The transverse-field Ising model on a 6-site fragment of the face-centred cubic lattice, at Γ = 4

With Pauli matrices on 6 sites, H = C − Γ Σ Xᵢ and C = Σ J ZᵢZⱼ over 8 bonds:
J = −1 on 1–3, 1–4, 2–3, 2–4, 3–4, 3–5, 4–6, 5–6
Bound the lowest energy E₀.

Bounds are rounded outwards (lower ones down, upper ones up), and the values g(b) are rounded down before they are summed. Errors come from the printed bounds.

C is least, −8, in 2 configurations, such as all up. So −8 − 6×4 = −32 ≤ E₀ ≤ −24, the energy with every X = 1. Give each site half of its bonds' energy, of size at most ½Σ|J|. Xᵢ anticommutes with that, so E₀ ≥ −4×√(4² + 1²) − 2×√(4² + 2²) ≥ −25.437.

No off-diagonal element is positive, so E₀ ≥ min Hψ/ψ over configurations, for any ψ > 0 (Barta). Take ψ = r^(C/2) with r = 0.878. If flipping site i raises C by 2bᵢ, then Hψ/ψ = Σ g(bᵢ) with g(b) = −b/2 − 4×0.878ᵇ, which is at least −4.378 at b = 4, −4.084 at 2, −4 at 0, −4.189 at −2, −4.732 at −4. The worst configuration at each value of C:
C | configurations | down spins of the worst | Hψ/ψ
−8 | 2 | {} | 2g(4) + 4g(2) ≥ −25.092
−4 | 10 | {5} | g(4) + 3g(2) + g(0) + g(−2) ≥ −24.819
0 | 38 | {3} | 2g(2) + 3g(0) + g(−4) ≥ −24.9
4 | 14 | {4,5} | 3g(0) + 2g(−2) + g(−4) ≥ −25.11
So Barta's bound is E₀ ≥ −25.11.

The eigenvector certifies −24.56592 ≤ E₀ ≤ −24.56591. It has mean X ≈ 0.97, and weight ≈ 0.090 on the 2 minima of C. Optimized Barta and Rayleigh bounds, with sizes counted after symmetry, and errors from that upper end relative to the 0.56591 that it gains below −24:
  log ψ ∝ C (1 parameter): −25.099 (94%) and −24.5597 (1.1%)
  a weight per bond (4 parameters): −24.989 (75%) and −24.5603 (0.99%)
  + ZᵢZⱼ at distance 2 (7 parameters): −24.604 (6.7%) and −24.56586 (<0.01%)
  + any function of each bᵢ (9 parameters): −24.5732 (1.3%) and −24.56591 (<0.01%)
Minimizing ⟨H⟩ subject only to ⟨O†O⟩ ≥ 0 needs no enumeration. It gives −24.579 (2.3%; 24 moments) with O spanned by 1 and single Paulis, −24.579 (2.3%; 39 moments) with bond ZZ too and −24.56593 (<0.01%; 136 moments) with all bond strings.

The two simple lower bounds at other fields, each retuned:
Γ | anticommutation ≥ | r | Barta ≥ | E₀ ≤
0.25 | −8.16 | 0.43 | −8.21 | −8.07
1 | −10.13 | 0.638 | −9.96 | −9.28
3 | −19.87 | 0.841 | −19.49 | −18.79
10 | −60.60 | 0.9502 | −60.42 | −60.20